Two-sided bounds on the four lowest S levels of charges −2, −1, +3 with masses 1, 4, ∞

Particles 1, 2 and 3 have charges −2, −1, +3 and masses 1, 4, ∞, and move in continuous space. With ħ = 1,
H = p₁²/2 + p₂²/8 − 6/r₁ − 3/r₂ + 2/r₁₂,
where r₁ and r₂ are measured from particle 3.
The S sector has L = 0 and even parity. Its continuum starts at E∞ = −18, the 1s energy of the pair (1, 3). The pair (2, 3) has the same energy. Enclose its lowest levels E₁ ≤ E₂ ≤ E₃ ≤ E₄, relative to the binding energies Bₖ = E∞ − Eₖ.

Bounds and the final ranges are rounded outwards (lower ends down, upper ends up). Gaps, shortfalls and percentages in the text come from the printed numbers, unless stated otherwise.

Dropping the repulsion. Removing the positive term 2/r₁₂ lowers every level and leaves the hydrogenic energies −18/n₁² − 18/n₂², of which those with both particles above 1s lie in the continuum. So E₁ ≥ −36.000 (1s1s), E₂ ≥ −22.500 (1s2s), E₃ ≥ −22.500 (2s1s), E₄ ≥ −20.000 (1s3s) and E₅ ≥ −20.000 (3s1s). Particle 1's orbital is named first. The radial functions begin 1s ∝ exp(−6r₁), 2s ∝ (1 − 3r₁) exp(−3r₁), 1s ∝ exp(−12r₂), 2s ∝ (1 − 6r₂) exp(−6r₂) and 3s ∝ (1 − 8r₂ + (32/3)r₂²) exp(−4r₂).

Bazley's projection. Part of the repulsion can be put back: summed over the lowest j of these states, Cauchy–Schwarz gives 1/r₁₂ ≥ Σ |m⟩(D⁻¹)ₘₙ⟨n| with Dₘₙ = ⟨m|r₁₂|n⟩. For 1s1s, 1s2s, 2s1s and 1s3s,
D ≈ [0.285, −0.0280, −0.0865, −0.0114; −0.0280, 0.565, −0.00428, −0.140; −0.0865, −0.00428, 1.01, −0.00187; −0.0114, −0.140, −0.00187, 1.16],
2D⁻¹ ≈ [7.25, 0.394, 0.623, 0.120; 0.394, 3.67, 0.0501, 0.447; 0.623, 0.0501, 2.03, 0.0154; 0.120, 0.447, 0.0154, 1.78],
whose diagonal keeps 74%, 82%, 74% and 79% of their mean repulsions 9.78, 4.50, 2.74 and 2.24. Adding such a matrix, unrounded, to the j energies and diagonalizing gives the bounds below, for some of the j tried. States left out keep their energies, and are named in brackets where they set a bound.
j | up to | E₁ ≥ | E₂ ≥ | E₃ ≥ | E₄ ≥ | E₅ ≥
1 | 1s1s | −28.995 | −22.500 (1s2s) | −22.500 (2s1s) | −20.000 (1s3s) | −20.000 (3s1s)
2 | 1s2s | −28.973 | −22.500 (2s1s) | −20.000 (1s3s) | −20.000 (3s1s) | −19.125 (1s4s)
4 | 1s3s | −28.826 | −20.424 | −20.000 (3s1s) | −19.125 (1s4s) | −19.125 (4s1s)
5 | 3s1s | −28.791 | −20.392 | −19.125 (1s4s) | −19.125 (4s1s) | −19.069
6 | 1s4s | −28.789 | −20.392 | −19.125 (4s1s) | −19.069 | −18.976
7 | 4s1s | −28.775 | −20.381 | −19.070 | −18.997 | −18.720 (1s5s)
8 | 1s5s | −28.774 | −20.381 | −19.070 | −18.997 | −18.720 (5s1s)
9 | 5s1s | −28.767 | −20.376 | −19.070 | −18.995 | −18.551
18 | 1s10s | −28.756 | −20.370 | −19.069 | −18.992 | −18.550

Temple and Lehmann. Take the bound on E₅ as ρ = −18.55. No level lies between E₄ and ρ, so (H − E₄)(H + 18.55) ≥ 0. Any ψ with ⟨H⟩ < −18.55 and variance σ² then gives E₄ ≥ ⟨H⟩ − σ²/(−18.55 − ⟨H⟩). Temple's bound uses the fourth Rayleigh–Ritz function, and Lehmann's the function that maximizes the right-hand side, among
ψ = P(Ω) exp(−6r₁ − 1.7r₂) + P(Ω − 1) exp(−1.7r₁ − 12r₂) + P(Ω − 2) exp(−9r₁ − 9r₂),
where each P(n) is any polynomial of degree n in r₁, r₂, r₁₂ (absent for n < 0). For φ = exp(−6r₁ − 1.7r₂), with θᵢ the angle at particle i,
Hφ/φ ≈ −18.361 − 2.575/r₂ + 2/r₁₂,
[H, r₁₂]φ/φ ≈ −1.25/r₁₂ + 6 cos θ₁ + 0.425 cos θ₂,
so a factor 1 + 1.6r₁₂ cancels φ's pole at r₁₂ = 0. The table gives the Ritz upper bound, that function's variance, the two lower bounds, and the gap from Lehmann to Ritz.
Ω | terms | Ritz | σ² | Temple | Lehmann | gap/B₄ | seconds
1 | 5 | 0.66 | 274 | – | – | – | 0.01
2 | 15 | −18.31 | 0.224 | – | – | – | 0.02
3 | 34 | −18.797 | 2.297 | −28.1 | −19.12 | 0.38 | 0.06
4 | 65 | −18.839 | 0.150 | −19.36 | −18.95 | 0.13 | 0.2
5 | 111 | −18.842 | 0.0170 | −18.901 | −18.859 | 0.020 | 0.6
6 | 175 | −18.84243 | 0.00248 | −18.8510 | −18.8458 | 0.0040 | 2
7 | 260 | −18.84244 | 6.43e-4 | −18.8447 | −18.8435 | 0.0013 | 4
Up to Ω = 2 the Ritz value exceeds −18.55, so no lower bound is given. Interval arithmetic certifies −18.8435 ≤ E₄ ≤ −18.84244, and the upper bound gives the scale B₄ ≈ 0.8424.

A certificate of 11 terms:
ψ = (r₂ + 0.21r₁₂ − 0.23r₁r₂ + 0.22r₁r₁₂ − 0.065r₁₂²) exp(−6r₁ − 1.7r₂) + (−1.2r₁ + 0.95r₁²) exp(−1.7r₁ − 12r₂) + (−0.68 + 1.5r₂ − r₁ − r₁₂) exp(−9r₁ − 9r₂)
has ⟨H⟩ ≈ −18.733 and σ² ≈ 0.141. Subtracting 0.141/0.183 gives E₄ ≥ −19.51, which is 0.79 B₄ short of the upper bound. Refitting without each term in turn, with unrounded coefficients, multiplies the shortfall by 2.0, 1.8, 1.3, 1.3, 1.4, 2.0, 1.5, 1.6, 1.2, 1.2, 1.3. With so few terms the bound is still weaker than Bazley's −18.992.

What mattered for E₄. With the space at Ω = 5 restricted in one way at a time, the unrounded bounds lie this far from the unrounded Ritz value at Ω = 7, in units of B₄:
restriction | terms | Ritz above | Lehmann below
full space | 111 | 2.3e-4 | 0.019
without exp(−1.7r₁ − 12r₂) | 76 | 0.81 | – (Ritz above ρ)
without exp(−9r₁ − 9r₂) | 91 | 0.0021 | 0.16
no r₁₂ in P | 46 | 0.031 | 0.37
even powers of r₁₂ in P | 69 | 0.0050 | 0.34
P linear in r₁₂ | 77 | 7.5e-4 | 0.14
P quadratic in r₁₂ | 96 | 2.4e-4 | 0.024
exact cusps for each exponential | 68 | 0.0078 | 0.19

Level 3. The lower bound on E₄, rounded down, now serves as ρ = −18.844, with
ψ = P(Ω) exp(−6r₁ − 1.7r₂) + P(Ω − 1) exp(−1.7r₁ − 12r₂) + P(Ω − 2) exp(−6.9r₁ − 6.9r₂). Its first term has Hφ/φ ≈ −18.361 − 2.575/r₂ + 2/r₁₂.
Ω | terms | Ritz | σ² | Temple | Lehmann | gap/B₃ | seconds
1 | 5 | −18.31 | 10.4 | – | – | – | 0.02
2 | 15 | −18.8616 | 1.05 | −79 | −20.6 | 1.8 | 0.03
3 | 34 | −18.9319 | 0.5424 | −25.2 | −19.92 | 1.0 | 0.08
4 | 65 | −18.9612 | 0.0486 | −19.38 | −19.030 | 0.071 | 0.3
5 | 111 | −18.9626 | 0.00252 | −18.984 | −18.9683 | 0.0059 | 0.6
6 | 175 | −18.96270 | 4.43e-4 | −18.9665 | −18.96336 | 6.9e-4 | 2
7 | 260 | −18.96270 | 1.31e-4 | −18.9639 | −18.96289 | 2.0e-4 | 4
Up to Ω = 1 the Ritz value exceeds −18.844, so no lower bound is given. So −18.96289 ≤ E₃ ≤ −18.96270, and the upper bound gives the scale B₃ ≈ 0.9627.

Uncertified moments of three trial functions for E₃, where a cusp is the mean logarithmic slope of ψ at contact:
function | Ritz, Ω = 2 | Lehmann, Ω = 2 (mostly level 2) | Ritz, Ω = 7
⟨r₁⟩ | 0.2794 | 0.9751 | 2.467
⟨r₂⟩ | 0.9001 | 0.5481 | 0.2796
⟨r₁₂⟩ | 0.9784 | 1.363 | 2.608
⟨1/r₁₂⟩ | 1.301 | 0.9488 | 0.6558
cusp in r₁ (Kato's value: −6) | −5.995 | −6.003 | −6.000
cusp in r₂ (Kato's value: −12) | −12.33 | −11.95 | −12.00
cusp in r₁₂ (Kato's value: 1.6) | −0.0704 | 0.995 | 1.57

Level 2. The lower bound on E₃, rounded down, now serves as ρ = −18.97, with
ψ = P(Ω) exp(−6r₁ − 2.6r₂) + P(Ω − 1) exp(−2.6r₁ − 12r₂) + P(Ω − 2) exp(−12r₁ − 12r₂). Its first term has Hφ/φ ≈ −18.845 − 2.35/r₂ + 2/r₁₂.
Ω | terms | Ritz | σ² | Temple | Lehmann | gap/B₂ | seconds
1 | 5 | −18.8 | 2.52 | – | – | – | 0.01
2 | 15 | −20.0 | 9.36 | −29.1 | −21.3 | 0.60 | 0.03
3 | 34 | −20.155 | 0.343 | −20.45 | −20.245 | 0.042 | 0.06
4 | 65 | −20.1597 | 0.0825 | −20.230 | −20.173 | 0.0062 | 0.2
5 | 111 | −20.15995 | 0.00437 | −20.1637 | −20.1617 | 8.1e-4 | 0.7
6 | 175 | −20.15996 | 8.48e-4 | −20.16068 | −20.16030 | 1.6e-4 | 2
7 | 260 | −20.159968 | 2.20e-4 | −20.16016 | −20.160061 | 4.3e-5 | 4
Up to Ω = 1 the Ritz value exceeds −18.97, so no lower bound is given. At Ω = 2, by the unrounded values, Lehmann gives up about 0.68 in ⟨H⟩ to cut σ² from 9.36 to 0.701. So −20.160061 ≤ E₂ ≤ −20.159968, and the upper bound gives the scale B₂ ≈ 2.160.

A certificate of 9 terms:
ψ = (1) exp(−6r₁ − 2.6r₂) + (15 − 1.7r₂ − 34r₁ + 13r₁₂ − 26r₁² − 9.3r₁₂²) exp(−2.6r₁ − 12r₂) + (2.2 + 13r₁₂) exp(−12r₁ − 12r₂)
has ⟨H⟩ ≈ −20.149 and σ² ≈ 0.274. Subtracting 0.274/1.179 gives E₂ ≥ −20.39, which is 0.11 B₂ short of the upper bound. Refitted without each term in turn, the shortfall grows by factors of 1.4, 4.0, 1.1, 2.3, 3.3, 2.8, 2.1, 1.6, 1.8. With so few terms the bound is still weaker than Bazley's −20.370.

Lehmann's bound on E₂ at Ω = 5, with other proved values of ρ, each rounded down, and its shortfall from the upper bound −20.159968:
level that ρ bounds, and how | ρ | E₂ ≥ | shortfall/B₂
E₃, Bazley, j = 2 | −20 | −20.1726 | 0.0058
E₃, Bazley, j = 18 | −19.07 | −20.1618 | 8.5e-4
E₃, as above | −18.97 | −20.1617 | 8.0e-4

Level 1. The lower bound on E₂, rounded down, now serves as ρ = −20.17, with
ψ = P(Ω) exp(−6r₁ − 9.4r₂) + P(Ω − 1) exp(−6.2r₁ − 12r₂) + P(Ω − 1) exp(−21r₁ − 21r₂). Its first term has Hφ/φ ≈ −29.045 − 0.65/r₂ + 2/r₁₂.
Ω | terms | Ritz | σ² | Temple | Lehmann | gap/B₁ | seconds
0 | 1 | −26.0 | 83.2 | −41 | −41 | 1.6 | 0.01
1 | 6 | −27.1 | 13.5 | −29.1 | −28.3 | 0.13 | 0.01
2 | 18 | −27.320 | 1.356 | −27.51 | −27.397 | 0.0083 | 0.02
3 | 40 | −27.3278 | 0.153 | −27.350 | −27.3338 | 6.4e-4 | 0.05
4 | 75 | −27.32818 | 0.0109 | −27.3298 | −27.32871 | 5.7e-5 | 0.1
5 | 126 | −27.328196 | 0.00109 | −27.32835 | −27.328261 | 7.0e-6 | 0.6
6 | 196 | −27.328197 | 1.89e-4 | −27.328224 | −27.328210 | 1.4e-6 | 2
7 | 288 | −27.3281976 | 4.85e-5 | −27.3282044 | −27.3282011 | 3.8e-7 | 6
So −27.3282011 ≤ E₁ ≤ −27.3281976, and the upper bound gives the scale B₁ ≈ 9.328.

A certificate of 8 terms:
ψ = (1 + 0.86r₁r₁₂) exp(−6r₁ − 9.4r₂) + (−2.3r₂ + 1.6r₁₂ − 3.2r₁r₂ + 2.2r₁² − 1.3r₁₂²) exp(−6.2r₁ − 12r₂) + (−3.5r₁₂²) exp(−21r₁ − 21r₂)
has ⟨H⟩ ≈ −27.3145 and σ² ≈ 0.448. Subtracting 0.448/7.1445 gives E₁ ≥ −27.378, which is 0.0053 B₁ short of the upper bound. Refitted without each term in turn, the shortfall grows by factors of 210, 2.2, 15, 40, 4.6, 4.7, 3.0, 1.6.

Where the slack in E₁ is. By quadrature, each range of the larger distance holds these shares of the Ritz function's probability and variance:
max(r₁, r₂) | probability at Ω = 5 | σ² at Ω = 1 | σ² at Ω = 5
below 0.08 | 1.0% | 9.9% | 25.3%
0.08 to 0.2 | 21.8% | 32.6% | 37.2%
0.2 to 0.4 | 47.4% | 34.1% | 27.2%
0.4 to 0.9 | 28.5% | 22.3% | 8.6%
above 0.9 | 1.3% | 1.1% | 1.7%

Bazley's slack. At j = 18, with an eigenvector of about 0.995 1s1s − 0.086 2s1s − 0.041 1s2s − 0.025 3s1s + …, the bound E₁ ≥ −28.756 falls short of the best upper bound by 0.15 B₁. By the unrounded bounds, adding the single state 2s2s recovers 0.076% of the shortfall, 2p2p 0.63%, 2s3s 0.010%, 2p3p 0.098%, 3s2s 0.0082% and 3p2p 0.077%. These gains needn't add, and these states together recover 1.2%.

What follows. Far out, particle 2 feels −1/r and has reduced mass 4, so B = 2/ν² defines an effective quantum number ν. Particle 1 doesn't stay in its 1s orbital, of mean radius 0.250, in E₂ (⟨r₁⟩ ≈ 1.38), E₃ (⟨r₁⟩ ≈ 2.47) and E₄ (⟨r₁⟩ ≈ 1.07), so ν isn't given there. The last 3 columns show how far each lower bound falls short of the best upper one, divided by that level's scale.
k | Bₖ | ν | no repulsion | Bazley | Lehmann
1 | 9.3281976 to 9.3282011 | 0.463 to 0.464 | 0.93 | 0.15 | 3.8e-7
2 | 2.159968 to 2.160061 | – | 1.1 | 0.097 | 4.3e-5
3 | 0.96270 to 0.96289 | – | 3.7 | 0.11 | 2.0e-4
4 | 0.84244 to 0.84350 | – | 1.4 | 0.18 | 0.0013